Ground-state bootstrap of coupled anharmonic modes

On the whole of ℝ², with ħ = 1, H = ½(p_x² + p_y²) + V and
  V = 0.5x² + 0.5x⁴ − 0.5y² + 0.5y⁴ − 0.5xy − 0.5y.
Bound the ground energy E₀ on both sides.

Bounds, including derived ones, are rounded outwards (lower ones down, upper ones up). Widths, growth factors and percentages come from the printed numbers, and keep two significant digits.

The partial derivatives of V are
  V_x = 2x³ + x − 0.5y
  V_y = 2y³ − 0.5x − y − 0.5
Stationarity, ⟨[H, O]⟩ = 0, gives
  O = xp_x: ⟨p_x²⟩ = 2⟨x⁴⟩ + ⟨x²⟩ − 0.5⟨xy⟩
  O = yp_y: ⟨p_y²⟩ = 2⟨y⁴⟩ − 0.5⟨xy⟩ − ⟨y²⟩ − 0.5⟨y⟩
  O = p_x: 2⟨x³⟩ + ⟨x⟩ − 0.5⟨y⟩ = 0
  O = p_y: 2⟨y³⟩ − 0.5⟨x⟩ − ⟨y⟩ − 0.5 = 0
So E₀ = ⟨ε⟩, with ε = 1.5x⁴ + 1.5y⁴ + x² − xy − y² − 0.75y.

Every state has ⟨O†O⟩ ≥ 0, and the ground state also has ⟨O†[H, O]⟩ ≥ 0, as O cannot lower its energy. For O = ∂_x + W, with a polynomial W, these are ⟨P⟩ ≥ 0 and ⟨N⟩ ≥ 0, where
  P = xV_x + W² − W_x, N = ½V_xx − 2WV_x + 0.5|∇W|², and likewise in the other variables.

From below:
  O = ∂_x − 0.1 + 1.3x − 0.3y + 0.1y²: P₁ = 2x⁴ + 0.01y⁴ + 0.26xy² − 0.06y³ + 2.69x² − 1.28xy + 0.07y² − 0.26x + 0.06y − 1.29
  O = ∂_y − 0.4 − 0.2x + 0.6y + 0.4y²: P₂ = 2.16y⁴ − 0.16xy² + 0.48y³ + 0.04x² − 0.74xy − 0.96y² + 0.16x − 1.78y − 0.44
  ε − 0.5P₁ − 0.5P₂ = 0.5x⁴ + 0.415y⁴ − 0.05xy² − 0.21y³ − 0.365x² + 0.01xy − 0.555y² + 0.05x + 0.11y + 0.865
This equals 0.54 + vᵀGv, where the positive pivots of G's Gaussian elimination show that it is a sum of squares:
  v = (y², x², y, x, 1), G = [0.415, 0, −0.105, −0.025, −0.3; 0, 0.5, 0, 0, −0.19; −0.105, 0, 0.045, 0.005, 0.055; −0.025, 0, 0.005, 0.015, 0.025; −0.3, −0.19, 0.055, 0.025, 0.325], pivots ≈ 0.42, 0.50, 0.018, 0.013, 0.010
Hence E₀ ≥ 0.54.

From above:
  O = ∂_x + 2.1x: N₃ = −8.4x⁴ − 1.2x² + 2.1xy + 2.705
  O = ∂_y + 1.9y: N₄ = −7.6y⁴ + 1.9xy + 6.8y² + 1.9y + 1.305
  −ε − 0.25N₃ − 0.25N₄ − 0.07V_x − 0.26V_y = 0.6x⁴ + 0.4y⁴ − 0.14x³ − 0.52y³ − 0.7x² − 0.7y² + 0.06x + 0.57y − 0.8725
This equals −1.6 + vᵀGv:
  v = (y², x², y, x, 1), G = [0.4, 0, −0.26, 0, −0.44; 0, 0.6, 0, −0.07, −0.36; −0.26, 0, 0.18, 0, 0.285; 0, −0.07, 0, 0.02, 0.03; −0.44, −0.36, 0.285, 0.03, 0.7275], pivots ≈ 0.40, 0.60, 0.011, 0.012, 0.015
Hence E₀ ≤ 1.6.

Give weight 1 to x and y and weight 2 to each momentum. Both conditions, for all O up to a total weight, and stationarity, for products of two such O, form a semidefinite program in the moments. Its least and greatest ⟨H⟩ bound E₀, and its duals are checked exactly. The width between the bounds is relative to the zero-point energy, E₀ − min V ≈ 1.53.

constraints | free moments | lower | upper | width | seconds
⟨V⟩ with position moments only | 14 | −0.6177 | none | — | 0.01
weight 2, without ⟨O†[H, O]⟩ ≥ 0 | 11 | 0.59 | none | — | 0.02
weight 2 (8 operators) | 17 | 0.59 | 1.46 | 0.57 | 0.04
weight 3 (16 operators) | 35 | 0.8991 | 0.955 | 0.037 | 0.1
weight 4 (30 operators) | 52 | 0.908114 | 0.9101 | 0.0013 | 0.5
weight 5 (50 operators) | 85 | 0.90817912 | 0.9081836 | 2.9×10⁻⁶ | 3
weight 6 (80 operators) | 115 | 0.90817937 | 0.90817941 | 2.6×10⁻⁸ | 10

Trial states give E₀ ≤ 0.919 (Hartree product) and E₀ ≤ 0.90817939 (44 oscillator states a variable). The bootstrap's upper bound passes the first at weight 4.

With constraints left out at weight 4, each bound's distance from the opposite end of the best interval, [0.90817937, 0.90817939], grows by the factor in brackets:

restriction | lower | upper
momenta appear in no product | 0.892 (×250) | 1.43 (×270)
no product of two momenta | 0.90779 (×6.0) | 0.9112 (×1.6)
no O above weight 2 mixes variables | 0.90796 (×3.4) | 0.9109 (×1.4)
no O of weight 4 acts on x | 0.90735 (×13) | 0.920 (×6.2)
no O of weight 4 acts on y | 0.8998 (×130) | 0.945 (×19)

The same constraints bound other means. The further columns are uncertified.

mean of | certified at weight 4 | a loose optimum at weight 2, without ⟨O†[H, O]⟩ ≥ 0 | Hartree product state
x | [0.0740, 0.0753] | 0.022 | 0.076
y | [0.3985, 0.4041] | 0.15 | 0.41
x² | [0.31499, 0.31537] | 0.40 | 0.31
y² | [0.5603, 0.5630] | 0.75 | 0.56
xy | [0.07229, 0.07297] | 0.14 | 0.031
x⁴ | [0.27500, 0.27539] | 0.16 | 0.27
p_x² | [0.82907, 0.82943] | 0.66 | 0.83

The covariance of x and y is in [0.0418, 0.0435], so they are correlated. The variance of x is at least 0.309, so the dipole sum rule makes its polarizability at least 4 × 0.309² ≥ 0.381. A Gaussian with variances 0.3 and 0.35, centred at (0.07, 0.38), gives E₀ ≤ 0.9610, above the best upper bound by 3.5% of the zero-point energy.